Ground-state bootstrap of coupled anharmonic modes

On the whole of ℝ², with ħ = 1, H = ½(p_x² + p_y²) + V and
  V = x⁴ − y² + y⁴ − 0.5x²y² − xy.
Bound the ground energy E₀ on both sides.

Bounds, including derived ones, are rounded outwards (lower ones down, upper ones up). Widths, growth factors and percentages come from the printed numbers, and keep two significant digits.

The ground state is invariant under (x, y) → (−x, −y). The partial derivatives of V are
  V_x = 4x³ − xy² − y
  V_y = −x²y + 4y³ − x − 2y
Stationarity, ⟨[H, O]⟩ = 0, gives
  O = xp_x: ⟨p_x²⟩ = 4⟨x⁴⟩ − ⟨x²y²⟩ − ⟨xy⟩
  O = yp_y: ⟨p_y²⟩ = −⟨x²y²⟩ + 4⟨y⁴⟩ − ⟨xy⟩ − 2⟨y²⟩
  O = xp_y − yp_x: −5⟨x³y⟩ + 5⟨xy³⟩ − ⟨x²⟩ − 2⟨xy⟩ + ⟨y²⟩ = 0
So E₀ = ⟨ε⟩, with ε = 3x⁴ − 1.5x²y² + 3y⁴ − 2xy − 2y².

Every state has ⟨O†O⟩ ≥ 0, and the ground state also has ⟨O†[H, O]⟩ ≥ 0, as O cannot lower its energy. For O = ∂_x + W, with a polynomial W, these are ⟨P⟩ ≥ 0 and ⟨N⟩ ≥ 0, where
  P = xV_x + W² − W_x, N = ½V_xx − 2WV_x + 0.5|∇W|², and likewise in the other variables.

From below:
  O = ∂_x + 1.1x − 0.5y: P₁ = 4x⁴ − x²y² + 1.21x² − 2.1xy + 0.25y² − 1.1
  O = ∂_y − 0.5x + 0.8y: P₂ = −x²y² + 4y⁴ + 0.25x² − 1.8xy − 1.36y² − 0.8
  ε − 0.5P₁ − 0.5P₂ = x⁴ − 0.5x²y² + y⁴ − 0.73x² − 0.05xy − 1.445y² + 0.95
This equals 0.04 + Σ vᵀGv, where the positive pivots of G's Gaussian elimination show that it is a sum of squares:
  v = (y², x², 1), G = [1, −0.25, −0.734; −0.25, 1, −0.382; −0.734, −0.382, 0.91], pivots ≈ 1.0, 0.94, 0.030
  v = (y, x), G = [0.023, −0.025; −0.025, 0.034], pivots ≈ 0.023, 0.0068
Hence E₀ ≥ 0.04.

From above:
  O = ∂_x + 2.8x − 0.2y: N₃ = −22.4x⁴ + 1.6x³y + 5.6x²y² − 0.4xy³ + 6x² + 5.6xy − 0.9y² + 3.94
  O = ∂_y − 0.2x + 3.2y: N₄ = −0.4x³y + 6.4x²y² + 1.6xy³ − 25.6y⁴ − 0.9x² + 5.6xy + 18.8y² + 4.14
  −ε − 0.18N₃ − 0.13N₄ = 1.032x⁴ − 0.236x³y − 0.34x²y² − 0.136xy³ + 0.328y⁴ − 0.963x² + 0.264xy − 0.282y² − 1.2474
This equals −1.69 + vᵀGv:
  v = (y², xy, x², 1), G = [0.328, −0.068, −0.2, −0.141; −0.068, 0.06, −0.118, 0.132; −0.2, −0.118, 1.032, −0.4815; −0.141, 0.132, −0.4815, 0.4426], pivots ≈ 0.33, 0.046, 0.36, 0.028
Hence E₀ ≤ 1.69.

Give weight 1 to x and y and weight 2 to each momentum. Both conditions, for all O up to a total weight, and stationarity, for products of two such O, form a semidefinite program in the moments. Its least and greatest ⟨H⟩ bound E₀, and its duals are checked exactly. The width between the bounds is relative to the zero-point energy, E₀ − min V ≈ 1.64.

constraints | free moments | lower | upper | width | seconds
⟨V⟩ with position moments only | 8 | −0.7435 | none | — | 0.02
weight 2, without ⟨O†[H, O]⟩ ≥ 0 | 7 | 0.09 | none | — | 0.02
weight 2 (8 operators) | 7 | 0.09 | 1.62 | 0.93 | 0.04
weight 3 (16 operators) | 15 | 0.881 | 1.07 | 0.12 | 0.06
weight 4 (30 operators) | 24 | 0.89791 | 0.9076 | 0.0059 | 0.1
weight 5 (50 operators) | 39 | 0.8980632 | 0.898107 | 2.7×10⁻⁵ | 0.5
weight 6 (80 operators) | 55 | 0.89806424 | 0.89806462 | 2.3×10⁻⁷ | 2

Trial states give E₀ ≤ 0.949 (Hartree product) and E₀ ≤ 0.89806427 (44 oscillator states a variable). The bootstrap's upper bound passes the first at weight 4.

With constraints left out at weight 5, each bound's distance from the opposite end of the best interval, [0.89806424, 0.89806427], grows by the factor in brackets:

restriction | lower | upper
no O above weight 2 mixes variables | 0.8963 (×1600) | 0.909 (×260)
⟨O†[H, O]⟩ ≥ 0 only to weight 4, stationarity kept | 0.89791 (×140) | 0.9076 (×220)
⟨O†O⟩ only to weight 4 | 0.898052 (×11) | 0.9004 (×55)
no O of weight 5 acts on x | 0.897998 (×62) | 0.8998 (×41)
no O of weight 5 acts on y | 0.89793 (×130) | 0.9058 (×180)

The same constraints bound other means. The further columns are uncertified.

mean of | certified at weight 5 | a loose optimum at weight 2, without ⟨O†[H, O]⟩ ≥ 0 | Hartree product state
x² | [0.32599, 0.32601] | 0.61 | 0.30
y² | [0.43406, 0.43410] | 0.88 | 0.40
xy | [0.10140, 0.10143] | 0.39 | 0 within 10⁻⁴
x⁴ | [0.27933, 0.27934] | 0.38 | 0.24
p_x² | [0.85809, 0.85811] | 0.57 | 0.85

O = 0.68x + y − 0.05x³ + 0.01x²y − 0.09xy² has zero mean, ⟨O[H, O]⟩ ≤ 0.6669 and ⟨O²⟩ ≥ 0.6645, so E₁ − E₀ ≤ 1.004 (diagonalization gives 0.981). A Gaussian with variances 0.29 and 0.36 gives E₀ ≤ 1.008, above the best upper bound by 6.7% of the zero-point energy. The harmonic approximation min V + ½Σω, with min V ≈ −0.743 and ω ≈ 1.98, 2.99, gives 1.742, which is provably too high.